Delsarte–Yudin bounds for 63 pure states on ℂP³ with the softened repulsion 1/(r² + 0.6)

N = 63 pure states of a system with 4 levels act as classical particles. Unit vectors x and y have the distance r = √(1 − |⟨x,y⟩|²). The energy E sums 1/(r² + 0.6) over all 1953 pairs, and E₀ is its minimum.

Bounds are rounded outwards (lower ones down, upper ones up). Gaps come from the printed bounds.

With t = |⟨x,y⟩|², a pair has f(t) = 1/(1.6 − t). The zonal polynomials of ℂP³ are P₁ = (4t − 1)/3, P₂ = (15t² − 10t + 1)/6, P₃ = (56t³ − 63t² + 18t − 1)/10, P₄ = (210t⁴ − 336t³ + 168t² − 28t + 1)/15, … By the addition theorem, each structure factor S_k = 1 + (2/63) Σ_pairs P_k(t) is a sum of squares. For h = Σ c_k P_k,
E = 1984.5 c₀ − 31.5 h(1) + Σ_pairs (f − h) + 31.5 Σ_(k≥1) c_k S_k,
so E₀ ≥ 1984.5 c₀ − 31.5 h(1) if h ≤ f and c₁, c₂, … ≥ 0.

Where should h touch f? The uniform moments are ⟨t^j⟩ = 1/4, 1/10, 1/20, 1/35, … If S₁ to S_m vanished, a particle's 62 partners would have Σ t^j = 63⟨t^j⟩ − 1 = 59/4, 53/10, 43/20, 4/5, … up to j = m. Rule m, the Gauss or Radau quadrature for these sums, puts w partners at each root t of a polynomial. As f's derivatives are nonnegative, its Hermite interpolant there is an h ≤ f. Each has c_k ≥ 0, and proves E₀ ≥ 31.5 Σ w f. The last column is the rule's own 1 + Σ w P_(m+1)(t), which no real configuration can make negative. All entries are calculated from the unrounded t and w.
m | polynomial | t (w) | f(t) | lower bound | S_(m+1)
1 | 248t − 59 | 0.238 (62) | 0.7342 | 1433.8 | −4.5
2 | t(295t − 106) | 0 (20.95), 0.359 (41.05) | 0.6250, 0.8060 | 1454.68 | −1.4
3 | 705t² − 350t + 23 | 0.078 (32.88), 0.418 (29.12) | 0.6570, 0.8464 | 1456.850 | 1.3
At m = 4, the rule has a root outside (0, 1). Rule 3 has S₅ = 2.0, S₆ = −0.0057, S₇ = 1.2, S₈ = 1.2, S₉ = 0.86.

For an explicit h of degree 3, round the nodes to 0.1, 0.1, 0.4, 0.4 (doubled where h is tangent). Calculated unrounded and shown to 6 decimals, f's divided differences are
order 0: 0.666667, 0.666667, 0.833333, 0.833333
order 1: 0.444444, 0.555556, 0.694444
order 2: 0.37037, 0.462963
order 3: 0.308642
h = 0.666667 + 0.444444(t − 0.1) + 0.37037(t − 0.1)² + 0.308642(t − 0.1)²(t − 0.4)
= 0.624691 + 0.398148t + 0.185185t² + 0.308642t³
= 0.758179 + 0.49041 P₁ + 0.212963 P₂ + 0.055115 P₃.
Here f − h = (t − 0.1)²(t − 0.4)² f⁽⁴⁾(ξ)/24 ≥ 0, h(1) = 1.516667 and E₀ ≥ 1456.83.

Rule 3 violates S₆ ≥ 0. Linear programs go further, with h ≤ f proved in interval arithmetic.
degree | k > 3 held at S_k ≈ 0 | nearest shells t (w) with w ≥ 0.01, uncertified | lower bound | next S_k ≤ −0.002 (k ≤ 16) | seconds
6 | 6 | 0 (0.08), 0.078 (32.81), 0.419 (29.11) | 1456.850 | – | 0.03

The best of 1000 numerical descents has, numerically, 63 inequivalent sites, with t from 0.0001 to 0.544. Its verified energy gives 1456.850 ≤ E₀ ≤ 1457.039. Random positions average 1482.90, so the correlation energy (the amount that the upper bound saves) is 25.86. Relative to the correlation energy, the gap is 90% at degree 1, 9.1% at 2, 0.73% at 3 and 0.73% at 6.

Of the remaining gap of 0.189, Σ (f − h) supplies 55.0% (all shares are uncertified, and from unrounded values). Here the trial's pairs are assigned to the relaxed optimum's nearest shell in t:
r | partners, relaxed | partners, trial | share of gap
0.763 | 29.1 | 28.67 | 42.9%
0.960 | 32.8 | 24.54 | 11.3%
1.000 | 0.084 | 8.79 | 0.8%
The S_k supply 45.0%. Forbidding P_k at degree 6 adds the last column to the relative gap. A 0 means zero within the solvers' tolerance.
k | c_k | relaxed S_k | trial S_k | share of gap | loss
1 | 0.491 | 0 | 2.1×10⁻⁶ | under 0.1% | 737%
2 | 0.214 | 0 | 0.00018 | 0.7% | 86%
3 | 0.0544 | 0 | 0.0086 | 7.8% | 7.6%
4 | 0 | 1.3 | 1.6 | 0% | 0
5 | 0 | 2.0 | 1.2 | 0% | 0
6 | 0.00304 | 0 | 0.71 | 36.5% | 0.0020%

No slack term can exceed the gap, so a ground state has S₁ ≤ 0.189/(31.5c₁) ≤ 0.013.